Entropy of a four-state model with exclusions up to second neighbours on the square lattice

Each site of the infinite square lattice is in one of the states a, b, c, d. Nearest neighbours may not form the pairs ad, bc or dd, and diagonal neighbours may not form the pairs ac or bd, in either order. All allowed configurations have weight 1. Bound κ = lim Z^(1/N), where Z sums these weights on a rectangle of N sites with free boundaries. The entropy per site is ln κ.

Bounds are rounded outwards (lower ones down, upper ones up), and the gaps between them come from the printed numbers.

Let λₙ and μₙ be the growth factors of Z per row on an open strip and on a cylinder, with rows of n sites. Building Z column by column instead uses a matrix S that is symmetric, because the weights are mirror symmetric. Rayleigh's principle for S, with half of a strip as trial vector, gives κ^(n−m) ≥ λₙ/λₘ for odd m < n, and tr Sⁿ gives κⁿ ≤ μₙ for even n (Calkin–Wilf).

Each growth factor is the top eigenvalue of a transfer matrix T. Rows equivalent under spatial symmetry form one class, as do those joined by a slash, which continue alike. Entry (i, j) sums the weights of all rows of class j that can follow one of class i. Rows that are forbidden, or that nothing can follow, are left out.

Strip of 1, on a, b, c, d: T = [1 1 1 0; 1 1 0 1; 1 0 1 1; 0 1 1 0] has the characteristic factor x³ − 2x² − 3x + 2, so λ₁ ≈ 2.8136.
Strip of 2, on aa/bb, ab, ac/bd, cc, cd: T = [2 2 0 0 0; 2 2 2 0 1; 0 1 2 0 1; 0 0 0 1 2; 0 1 2 1 1] maps (34, 51, 27, 15, 30) to (170, 254, 135, 75, 150), so 254/51 ≤ λ₂ ≤ 150/30. Numerically, λ₂ ≈ 4.9918. Closing it changes nothing, so μ₂ = λ₂.
Strip of 3, on aaa/bbb, aab, aac, aba, abb, abd, aca/acd/dbd, acc, bab, bac, bbd, bdb/cac, bdc, ccc, ccd, cdc, dcd: T = [2 2 0 1 2 0 0 0 1 0 0 0 0 0 0 0 0; 2 2 0 1 2 1 0 0 1 0 1 0 0 0 0 0 0; 0 0 0 1 1 1 0 0 0 0 1 0 0 0 0 0 0; 2 2 2 1 2 0 0 0 1 2 0 2 2 0 0 1 0; 2 2 1 1 2 0 0 0 1 1 0 0 0 0 0 0 0; 0 1 1 0 0 0 0 0 1 2 0 2 2 0 0 1 0; 0 0 0 0 0 0 0 0 1 2 0 2 2 0 0 1 0; 0 0 0 0 0 0 0 0 0 0 0 0 1 0 0 1 0; 2 2 0 1 2 2 4 0 1 0 2 0 0 0 0 0 1; 0 0 0 1 1 2 4 0 0 0 1 0 0 0 0 0 1; 0 1 1 0 0 0 0 0 1 1 0 0 0 0 0 0 0; 0 0 0 1 0 2 4 0 0 0 0 0 0 0 0 0 1; 0 0 0 1 0 2 4 1 0 0 0 0 0 0 1 0 1; 0 0 0 0 0 0 0 0 0 0 0 0 0 1 2 1 1; 0 0 0 0 0 0 0 0 0 0 0 0 1 1 1 1 0; 0 0 0 1 0 2 4 2 0 0 0 0 0 1 2 0 1; 0 0 0 0 0 0 0 0 1 2 0 2 2 1 0 1 0] maps (30, 34, 13, 50, 34, 27, 22, 5, 50, 27, 13, 22, 23, 7, 6, 25, 23) to (296, 336, 124, 491, 336, 266, 219, 48, 487, 262, 124, 215, 226, 67, 61, 244, 226), so 124/13 ≤ λ₃ ≤ 61/6. Numerically, λ₃ ≈ 9.8231.
Cylinder of 3, on aaa/bbb, aab, aac, abb, bbd, ccc, ccd: T = [2 3 0 3 0 0 0; 2 3 0 3 1 0 0; 0 0 0 1 1 0 0; 2 3 1 3 0 0 0; 0 1 1 0 0 0 0; 0 0 0 0 0 1 3; 0 0 0 0 0 1 2] has the characteristic factor x³ − 9x² + 7x + 2, so μ₃ ≈ 8.1060.
Cylinder of 4, on aaaa/aabb/bbbb, aaab, aaac, abab, abac, abbb, abdb, abdc/acac/acdc/bdbd, accc, bbbd, bdcd, cccc, cccd, cdcd: T = [6 4 0 2 0 4 0 0 0 0 0 0 0 0; 6 4 0 2 0 4 1 0 0 1 0 0 0 0; 0 0 0 1 0 1 1 0 0 1 0 0 0 0; 6 4 2 2 2 4 2 8 0 2 2 0 0 1; 0 0 0 1 2 1 2 8 0 1 2 0 0 1; 6 4 1 2 1 4 0 0 0 0 0 0 0 0; 0 1 1 1 2 0 2 8 0 0 2 0 0 1; 0 0 0 1 2 0 2 8 0 0 2 0 0 1; 0 0 0 0 0 0 0 0 0 0 1 0 0 1; 0 1 1 1 1 0 0 0 0 0 0 0 0 0; 0 0 0 1 2 0 2 8 1 0 2 0 1 1; 0 0 0 0 0 0 0 0 0 0 0 1 4 2; 0 0 0 0 0 0 0 0 0 0 1 1 3 1; 0 0 0 1 2 0 2 8 2 0 2 1 2 1] maps (157, 166, 33, 263, 124, 166, 124, 113, 13, 33, 115, 18, 17, 117) to (2796, 2953, 586, 4675, 2209, 2953, 2209, 2010, 232, 586, 2040, 320, 301, 2088), so 301/17 ≤ μ₄ ≤ 2088/117. Numerically, μ₄ ≈ 17.792.

Each eigenvalue lies between a Rayleigh quotient and the largest ratio (Tv)ᵢ/vᵢ of a positive vector (Collatz–Wielandt), and what follows uses those enclosures unrounded, or the exact values. The table takes the best m, and gives the least gap so far in ln κ over the entropy, Δ ≈ 0.70 per site. The time at n = 5 includes finding μ₅.
n | m | κ ≥ | κ ≤ | gap/Δ | time
2 | 1 | 1.7741 | 2.2343 | 33% | <0.01 s
3 | 1 | 1.8685 | – | 26% | <0.01 s
4 | 3 | 1.9846 | 2.0538 | 4.9% | <0.01 s
5 | 3 | 1.9897 | – | 4.5% | 0.01 s
6 | 5 | 1.9992 | 2.0282 | 2.1% | 0.04 s
7 | 5 | 2.0007 | – | 2.0% | 0.04 s
8 | 7 | 2.0044 | 2.0200 | 1.1% | 1 s
9 | 7 | 2.0053 | – | 1.0% | 2 s

Parity matters here: μ₃^(1/3) = 2.0088 is below κ. The trial vector may also weight the states a, b, c, d along each side of the strip: (4, 4, 1, 1) lifts √(λ₃/λ₁) from 1.8685 to 2.0109, and (3, 3, 1, 1) lifts √(λ₅/λ₃) from 1.9897 to 2.0137.

Altogether 2.0137 ≤ κ ≤ 2.0200, so 0.6999 ≤ ln κ ≤ 0.7031. With activities exp(∓0.2) for state a, μ₈ gives κ ≤ 1.9144 and κ ≤ 2.2335. By convexity, with κ ≥ 2.0137, its share ρ of the sites obeys 0.25 ≤ ρ ≤ 0.52.